Freezing one spin at a time: a lower bound for a 3×3 torus in the Hubbard model

The nine sites have one orbital each, and the 18 bonds are 1–2–3, 4–5–6, 7–8–9, 1–3, 1–4, 1–7, 2–5, 2–8, 3–6, 3–9, 4–6, 4–7, 5–8, 6–9 and 7–9. The Hamiltonian is H = −t Σ hᵢⱼ + U Σ nᵢ↑nᵢ↓, where hᵢⱼ = Σσ (c†ᵢσ cⱼσ + h.c.) hops along a bond. Here t = −1 and U = 1, so energies are in units of |t|.

We bound E₀, the lowest energy of this finite lattice model with eight electrons, from below using only 9×9 matrices.

Bounds are rounded outwards (lower ones down, upper ones up, after a tiny safety margin that can shift even round values), unless marked “about”. Gaps and percentages come from the printed numbers.

The one-electron levels are −2 (four times), 1 (four times) and 4, so eight free electrons close a shell below a gap of 3.000. Minimizing the one-body part and the interaction separately gives about −16.00. From above, the best determinant found gives −14.2222 and a Lanczos vector of spin 0 over 15,876 determinants gives E₀ ≤ −14.3126, a correlation energy of 0.0904.

Every multiplet has a state with four electrons of each spin. Write H = H↑ + H↓, where H↑ has the up spins' one-body terms and half of the interaction. The down electrons don't move in H↑ (a Falicov–Kimball model), so its minimum is found by freezing them on four sites, raising those by 0.5, and filling the lowest four levels. H↓ has the same minimum. There are 126 patterns, in 5 symmetry classes, and all were bounded in interval arithmetic in <0.01 s. A bond is cut if just one of its ends holds a frozen electron.

frozen on | equivalent patterns | bonds cut | moving electrons there | energy ≥
{2, 3, 4, 7} | 9 | 12 | 1.57 | −7.1623
{1, 3, 5, 7} | 36 | 12 | 1.58 | −7.1599
{1, 3, 4, 5} | 36 | 10 | 1.59 | −7.1573
{1, 2, 3, 4} | 36 | 8 | 1.60 | −7.1553
{1, 2, 4, 5} | 9 | 8 | 1.62 | −7.1517

With {2, 3, 4, 7} frozen, the filled levels are −2, −1.790 and −1.686 (twice), and the next is 1.055. No pattern cuts more than its 12 bonds. Before rounding, the filled levels add up to the table's first energy, so E₀ ≥ 2×(−7.1623) = −14.3246. That closes 99% of the distance from −16.00 to the upper bound and leaves 13% of the correlation energy. A term Σ wᵢ(nᵢ↑ − nᵢ↓) can be moved from one half to the other, but all sites are equivalent and the bound is concave in w, so that gains nothing. For other U and electron numbers N the same steps give:

U | N | a lowest pattern at w = 0 | bonds cut | E₀ ≥ | E₀ ≤ (determinant)
−4 | 8 | {1, 3, 5, 7} | 12 | −24.792 | −23.111
0.5 | 8 | {2, 3, 4, 7} | 12 | −15.137 | −15.111
2 | 8 | {2, 3, 4, 7} | 12 | −12.865 | −12.444
4 | 8 | {2, 3, 4, 7} | 12 | −10.595 | −8.888
8 | 8 | {2, 3, 4, 7} | 12 | −8.023 | −4.766
16 | 8 | {1, 2, 3, 4} | 8 | −6.269 | −3.999
1 | 2 | {1} | 4 | −4.001 | −3.999
1 | 4 | {1, 2} | 6 | −8.001 | −7.999
1 | 6 | {1, 2, 4} | 8 | −11.540 | −11.128
1 | 10 | {2, 3, 5, 6, 7} | 12 | −11.873 | −11.355
1 | 12 | {2, 3, 4, 6, 7, 8} | 12 | −8.685 | −8.444
1 | 14 | {1, 2, 3, 4, 5, 6, 7} | 6 | −4.801 | −4.670